A one-dimensional mixture of four Bose gases with contact repulsion

Spinless particles fill an infinite line, with ħ = 1, total density 1 and pair potentials λc δ(x − x′). We bound the ground-state energy per particle, E, at λ = 0.05, 0.2, 0.5 and 5.

Species | Density | Mass | c with A | c with B | c with C | c with D
A (boson) | 0.2 | 1 | 8 | 8 | 3 | 0
B (boson) | 0.3 | 4 | 8 | 8 | 1 | 5
C (boson) | 0.3 | 1 | 3 | 1 | 4 | 3
D (boson) | 0.2 | 2 | 0 | 5 | 3 | 4

Bounds on E and e(γ) are rounded outwards (lower ones down, upper ones up). Gaps come from the printed numbers.

A Lieb–Liniger gas of density n, inverse mass μ and coupling g has the energy density μn³e(γ)/2, with γ = g/(μn). Here e rises from γ at weak coupling to π²/3, and is enclosed from its integral equation, at the unrounded γ. The lowest state of any symmetry is bosonic, so this is a lower bound for any set of species that share μ and g. Split H into such pieces, where the μ's of those that hold a species add to at most its 1/mass, and the g's of those that hold a pair to at most its λc. The pieces' energies add to a lower bound.

λ | Piece | n | μ | g | γ | e(γ) ≥ | Energy
0.05 | BCD | 0.8 | 0.057 | 0.05 | 1.10 | 0.6854 | 0.01000
0.05 | AB | 0.5 | 0.15 | 0.26 | 3.47 | 1.467 | 0.01375
0.05 | AC | 0.5 | 0.85 | 0.136 | 0.320 | 0.2497 | 0.01327
0.05 | BD | 0.5 | 0.043 | 0.086 | 4.00 | 1.584 | 0.00426
0.05 | CD | 0.5 | 0.09 | 0.014 | 0.311 | 0.2436 | 0.00137
0.05 | D | 0.2 | 0.31 | 0.05 | 0.806 | 0.5405 | 0.00067
So E ≥ 0.0433. Unused coupling: AA 0.004, AB 0.14, AC 0.014, BB 0.004, BD 0.114, CD 0.086.
0.2 | ABC | 0.8 | 0.077 | 0.177 | 2.87 | 1.3182 | 0.02598
0.2 | BCD | 0.8 | 0.01 | 0.023 | 2.88 | 1.3187 | 0.00338
0.2 | AB | 0.5 | 0.1 | 0.85 | 17.0 | 2.6415 | 0.01651
0.2 | AC | 0.5 | 0.63 | 0.423 | 1.34 | 0.79644 | 0.03136
0.2 | BD | 0.5 | 0.0608 | 0.48 | 15.8 | 2.6010 | 0.00988
0.2 | CD | 0.5 | 0.282 | 0.177 | 1.26 | 0.75816 | 0.01336
0.2 | A | 0.2 | 0.193 | 0.15 | 3.89 | 1.5606 | 0.00120
0.2 | B | 0.3 | 0.0022 | 0.07 | 106 | 3.1692 | 0.00009
0.2 | D | 0.2 | 0.1472 | 0.12 | 4.08 | 1.5999 | 0.00094
So E ≥ 0.1027. Unused coupling: AB 0.573, BD 0.497, CD 0.4.
0.5 | ABC | 0.8 | 0.15 | 0.5 | 4.17 | 1.618 | 0.0621
0.5 | AB | 0.5 | 0.07 | 1.8 | 51.4 | 3.048 | 0.0133
0.5 | AC | 0.5 | 0.57 | 1 | 3.51 | 1.477 | 0.0526
0.5 | BD | 0.5 | 0.03 | 0.89 | 59.3 | 3.079 | 0.0058
0.5 | CD | 0.5 | 0.28 | 0.5 | 3.57 | 1.491 | 0.0261
0.5 | A | 0.2 | 0.21 | 0.7 | 16.7 | 2.630 | 0.0022
0.5 | D | 0.2 | 0.19 | 0.61 | 16.1 | 2.610 | 0.0020
So E ≥ 0.164. Unused coupling: AB 1.7, BB 0.81, BD 1.61, CD 1.
5 | ABC | 0.8 | 0.25 | 5 | 25.0 | 2.823 | 0.1807
5 | AC | 0.5 | 0.41 | 8 | 39.0 | 2.977 | 0.0763
5 | CD | 0.5 | 0.339 | 7 | 41.3 | 2.993 | 0.0634
5 | A | 0.2 | 0.34 | 27 | 397 | 3.256 | 0.0044
5 | D | 0.2 | 0.161 | 13 | 404 | 3.257 | 0.0021
So E ≥ 0.326. Unused coupling: AB 35, AC 2, BB 35, BD 25, CD 8.

From above, a group of species shares one Lieb–Liniger wavefunction, with μ averaged over its particles and g over its pairs. Groups that overlap are independent, and add the mean field λc n n′ for each two of their species. Separate domains divide the line; n is then the density inside one, and its energy is weighted by its share.

λ | Group | Domain (share) | n | μ | g | γ | e(γ) ≤ | Energy
0.05 | A | 1 (0.39) | 20/39 | 1 | 0.4 | 0.780 | 0.5265 | 0.01385
0.05 | D | 1 (0.39) | 20/39 | 0.5 | 0.2 | 0.780 | 0.5265 | 0.00692
0.05 | B | 2 (0.61) | 30/61 | 0.25 | 0.4 | 3.25 | 1.417 | 0.01285
0.05 | C | 2 (0.61) | 30/61 | 1 | 0.2 | 0.407 | 0.3073 | 0.01115
Mean field adds 0.00738, so E ≤ 0.0522.
0.2 | A | 1 (0.4) | 0.5 | 1 | 1.6 | 3.20 | 1.4034 | 0.03509
0.2 | D | 1 (0.4) | 0.5 | 0.5 | 0.8 | 3.20 | 1.4034 | 0.01754
0.2 | B | 2 (0.6) | 0.5 | 0.25 | 1.6 | 12.8 | 2.4762 | 0.02321
0.2 | C | 2 (0.6) | 0.5 | 1 | 0.8 | 1.60 | 0.90239 | 0.03384
Mean field adds 0.03000, so E ≤ 0.1397.
0.5 | A | 1 (0.39) | 20/39 | 1 | 4 | 7.80 | 2.127 | 0.0559
0.5 | D | 1 (0.39) | 20/39 | 0.5 | 2 | 7.80 | 2.127 | 0.0280
0.5 | B | 2 (0.61) | 30/61 | 0.25 | 4 | 32.5 | 2.922 | 0.0265
0.5 | C | 2 (0.61) | 30/61 | 1 | 2 | 4.07 | 1.599 | 0.0580
Mean field adds 0.0738, so E ≤ 0.243.
5 | A | 1 (0.32) | 0.625 | 1 | 40 | 64.0 | 3.094 | 0.1209
5 | D | 1 (0.32) | 0.625 | 0.5 | 20 | 64.0 | 3.094 | 0.0604
5 | B | 2 (0.27) | 10/9 | 0.25 | 40 | 144 | 3.201 | 0.1482
5 | C | 3 (0.41) | 30/41 | 1 | 20 | 27.3 | 2.859 | 0.2296
So E ≤ 0.560.

Method | λ = 0.05 | λ = 0.2 | λ = 0.5 | λ = 5
E ≥, pieces of one species (0.03 s per λ) | 0.0187 | 0.0391 | 0.053 | 0.072
E ≥, pieces of up to two species (0.08 s) | 0.0407 | 0.0954 | 0.146 | 0.239
E ≥, pieces of up to three species (0.2 s) | 0.0433 | 0.1027 | 0.164 | 0.326
E ≥, pieces of up to four species (0.1 s) | 0.0433 | 0.1027 | 0.164 | 0.326
E ≤, all independent | 0.0803 | 0.2852 | 0.669 | 6.223
E ≤, one group | 0.0792 | 0.2462 | 0.455 | 0.976
E ≤, all apart | 0.1016 | 0.2842 | 0.482 | 0.904
E ≤, best grouping | 0.0522 | 0.1397 | 0.243 | 0.560
best gap/upper bound | 17% | 26% | 33% | 42%